Is there a bond in the 4fδ state of BH⁵⁺?

An electron in ℝ³ has H = −½Δ − 5/r_A − 1/r_B in atomic units, with A and B fixed R apart. In ξ = (r_A+r_B)/R and η = (r_B−r_A)/R, the level that becomes 4f in the united atom, 4fδ, has axial angular momentum m = 2, no node in ξ and one node in η. With its energy E(R), does W = E + 5/R have a well, or dip under its limit at infinite R?

Bounds are rounded outwards (lower ones down, upper ones up), with distances after "good to" rounded up. The percentage and the limit on t come from the printed numbers, and are rounded down.

3dδ and 4fδ never cross, so at large R they end at −25/18 (n = 3 on A) and −25/32 (n = 4 on A), 4fδ with parabolic numbers n₁ = 0, n₂ = 1. There W ≈ −25/32 + 4/R − 6/(5R²) + 72/(25R³) (uncertified), which repels at long range through the charges 1 and 4 of the fragments.

With E = −2p²/R², 2r_Ar_B(H−E) is the sum of X = −∂(ξ²−1)∂ + 4/(ξ²−1) + p²(ξ²−1) − 6Rξ on ξ > 1 and Y = −∂(1−η²)∂ + 4/(1−η²) + p²(1−η²) − 4Rη on |η| < 1. X's lowest eigenvalue α and Y's second β grow with p and cancel at the level, so 4fδ lies above a trial energy exactly when α + β > 0 there. On Laguerre and Legendre series, X and Y are diagonal plus a sum of squares. Dropping the squares beyond a cut gives exact floors under α and β, and zeroing the coefficients beyond it gives ceilings. At R = 10, cuts at N Laguerre and L Legendre terms give:
N | L | W ≥ | W ≤ | above −25/32?
2 | 3 | −2.562 | −0.134 | undecided
2 | 5 | −0.978 | −0.294 | undecided
2 | 7 | −0.546 | −0.374 | yes
2 | 9 | −0.399 | −0.388 | yes
2 | 11 | −0.391 | −0.389 | yes

By the virial theorem the product RE falls as R grows, with slope −⟨−½Δ⟩. So a floor under E at R keeps W ≥ −25/32 inwards as far as (RE + 5)/(−25/32). From R = 60:
E(60) ≥ −0.799, so RW ≥ 60×(−0.799) + 5 = −42.94, good to 55.
E(55) ≥ −0.8, so RW ≥ 55×(−0.8) + 5 = −39, good to 50.
E(50) ≥ −0.802, so RW ≥ 50×(−0.802) + 5 = −35.1, good to 45.
E(45) ≥ −0.805, so RW ≥ 45×(−0.805) + 5 = −31.225, good to 40.
E(40) ≥ −0.807, so RW ≥ 40×(−0.807) + 5 = −27.28, good to 35.
E(35) ≥ −0.811, so RW ≥ 35×(−0.811) + 5 = −23.385, good to 30.
E(30) ≥ −0.816, so RW ≥ 30×(−0.816) + 5 = −19.48, good to 25.
E(25) ≥ −0.823, so RW ≥ 25×(−0.823) + 5 = −15.575, good to 20.
E(20) ≥ −0.834, so RW ≥ 20×(−0.834) + 5 = −11.68, good to 15.
E(15) ≥ −0.853, so RW ≥ 15×(−0.853) + 5 = −7.795, good to 10.
E(10) ≥ −0.89, so RW ≥ 10×(−0.89) + 5 = −3.9, good to 5.
E(5) ≥ −0.994, so RW ≥ 5×(−0.994) + 5 = 0.03, which isn't negative.
These 12 steps (80 ms) prove W ≥ −25/32 for all R ≤ 60. They exclude neither a well above −25/32 nor one beyond 60. The 4/R alone would allow steps of 4/(25/32) ≈ 5.12; the first is 5, and the shortest but the last 5.

At R = 10, E ≤ −0.8895 lies at least 0.108 under −25/32, which is at least 21.6% of the repulsion 5/10. Multiplying both charges by t and dividing R by t multiplies E by t² and the repulsion by t³, so 4fδ would dip under its limit for t < 0.216.